Frustrated array of π junctions on the stacked triangular lattice: moment bootstrap

On the infinite stacked triangular lattice (triangular layers directly above one another), each site has a phase θ and an integer charge n = −i∂/∂θ. A site has 6 in-plane bonds and 2 interlayer bonds. With θ_ij = θ_i − θ_j,
H = ½ Σ n_i² + 0.2 Σ_in-plane cos θ_ij + 0.05 Σ_interlayer cos θ_ij.
Bound the ground-state energy per site, e.

Bounds and proved ranges are rounded outwards (lower ends down, upper ends up). Gaps come from the rounded bounds.

A first lower bound is an uncertainty relation. Let C + iS = −0.2 Σ_in-plane exp i(θ − θ_j) − 0.05 Σ_interlayer exp i(θ − θ_j) around a site, so that C² + S² ≤ 1.69. For A = n − i(1/2)S, A†A ≥ 0 reads n² ≥ ½C − ¼S². A site's energy is at least ½n² − ½C ≥ (1/8)C² − ¼C − 0.21125, so e ≥ −0.33625.

Trial states give the upper bounds −0.0100 from a mean-field product with |⟨exp iθ⟩| = 0.49; −0.0192 from a product of clusters of 3 sites.

The bootstrap works with the moments of a large periodic lattice's ground state, which stays a ground state when averaged over the space group, complex conjugation, the global phase and (θ, n) → (−θ, −n). Let 1 be a neighbour of site 0 across an in-plane bond and 2 be a neighbour across an interlayer bond, with a prime for another such neighbour, and average over the choices. Products are Weyl-ordered. Then
e = ½⟨n²⟩ + 0.6⟨cos(θ₀ − θ₁)⟩ + 0.05⟨cos(θ₀ − θ₂)⟩.
Minimizing this under constraints that the ground state obeys gives a lower bound. For any operators O, the matrix ⟨O†O′⟩ is positive (positivity), and ⟨[H, O]⟩ = 0 (stationarity). As no O can lower the energy, the matrix G(O, O′) = ½⟨O†[H, O′] + O′†[H, O]⟩ is positive too (stability). For example,
⟨[H, n₀ exp i(θ₀ − θ₁)]⟩ = 0.1 + ½⟨cos(θ₁ − θ₁′)⟩ + 0.05⟨cos(θ₁ − θ₂)⟩ − ⟨n₀n₁ cos(θ₀ − θ₁)⟩ + ⟨n₀² cos(θ₀ − θ₁)⟩ − 0.1⟨cos(2θ₀ − 2θ₁)⟩ − ½⟨cos(2θ₀ − θ₁ − θ₁′)⟩ − 0.05⟨cos(2θ₀ − θ₁ − θ₂)⟩ = 0
⟨[H, n₀ exp i(θ₀ − θ₂)]⟩ = 0.025 + 0.6⟨cos(θ₁ − θ₂)⟩ + 0.025⟨cos(θ₂ − θ₂′)⟩ − ⟨n₀n₂ cos(θ₀ − θ₂)⟩ + ⟨n₀² cos(θ₀ − θ₂)⟩ − 0.025⟨cos(2θ₀ − 2θ₂)⟩ − 0.6⟨cos(2θ₀ − θ₁ − θ₂)⟩ − 0.025⟨cos(2θ₀ − θ₂ − θ₂′)⟩ = 0
G(n, n) = −0.6⟨cos(θ₀ − θ₁)⟩ − 0.05⟨cos(θ₀ − θ₂)⟩
G(exp(iθ), exp(iθ)) = 1/2
G(n exp(iθ), n exp(iθ)) = 1/8 + (3/2)⟨n²⟩ − 0.6⟨cos(θ₀ − θ₁)⟩ − 0.05⟨cos(θ₀ − θ₂)⟩
G(exp(iθ), n exp(iθ)) = 1/4 + ⟨n²⟩

The first rung is positivity for the operators 1, n₀, and n_j and exp ±iθ_0j for the 8 neighbours j of site 0. Later rungs add stationarity and stability, which grow with the moments in use, and these groups of operators (not counting any that the first rung has):
phases (9 operators): exp iθ within one step
doubles (16 operators): exp 2iθ_ij on bonds at site 0
kicks (50 operators): exp iθ_i times 1, n_i, n_j or exp iθ_ij on the same bonds
currents (32 operators): n_i exp ±iθ_ij there
Each dual certificate is checked in interval arithmetic. Its residual is controlled by a priori bounds from ⟨n²⟩ ≤ 1.4, which holds because e is at most the energy of n = 0.

Each row keeps the earlier constraints. Where there was a choice, the first column shows the gap that each candidate would leave, and the best was taken. Gaps to −0.0192 are relative to the best trial state's gain over the state n = 0, which is 0.0192.
gap if added | added | moments | largest matrix | e ≥ | gap | seconds (other candidates excluded)
– | first rung | 20 | 26 | −0.1455 | 658% | 0.02
phases 658%, doubles 636%, kicks 353%, currents 354%, stationarity 658%, stability 658% | kicks | 66 | 50 | −0.0870 | 353% | 0.05
phases 353%, doubles 353%, currents 353%, stationarity 338%, stability 349% | stationarity | 66 | 50 | −0.0840 | 338% | 0.05
phases 338%, doubles 338%, currents 336%, stability 331% | stability | 310 | 50 | −0.0828 | 331% | 0.4
phases 331%, doubles 331%, currents 322% | currents | 310 | 58 | −0.0811 | 322% | 0.7
phases 322%, doubles 320% | doubles | 415 | 74 | −0.0806 | 320% | 2
– | phases | 415 | 74 | −0.0806 | 320% | 2
The last rung has 54 stationarity equations. Its gap is 334% without stability, 333% without stationarity, 331% without currents, 322% without doubles, 321% without kicks and still 320% without phases.

Some optimal moments of the first and last rungs follow. They are uncertified, and quantities at an optimum use their unrounded values. Extremizing a moment on the last rung, with the energy held below the best trial state's, proves a range for it. A dash marks a first-rung moment that isn't in e.
moment | first rung | last rung | proved range
⟨n²⟩ | 0.13 | 0.17 | 0.03 to 0.39
⟨cos(θ₀ − θ₁)⟩ | −0.31 | −0.25 | −0.32 to −0.07
⟨cos(θ₀ − θ₂)⟩ | −0.47 | −0.34 | −0.57 to 0.44
⟨n₀n₁⟩ | – | −0.02 | −0.13 to 0.13
⟨cos(2θ₀ − 2θ₁)⟩ | – | 0.05 | −0.12 to 0.17
At the last optimum, G(exp(iθ), n exp(iθ))² ≤ G(exp(iθ), exp(iθ)) G(n exp(iθ), n exp(iθ)) reads 0.421² ≤ 0.500 × 0.548. In all, −0.0806 ≤ e ≤ −0.0192. Fitted to the last rung's moments, the operator A ≈ n₀ + 0.18i Σ_in-plane sin θ_0j + 0.1i Σ_interlayer sin θ_0j − 0.0025i Σ_in-plane sin 2θ_0j − 0.0028i Σ_interlayer sin 2θ_0j has ⟨A†A⟩ = 0.00029 before rounding, against 0.17 for its first term alone, so its square is a nearly tight constraint.

With kicks, stationarity, stability, currents and doubles added, at other Josephson couplings:
factor | e ≥ | trial state's e | ⟨n²⟩
1/4 | −0.0041 | −0.0014 | 0.005 to 0.024
1/2 | −0.020 | −0.005 | 0.01 to 0.13
2 | −0.28 | −0.15 | 0.12 to 0.60
4 | −0.75 | −0.56 | 0.33 to 0.82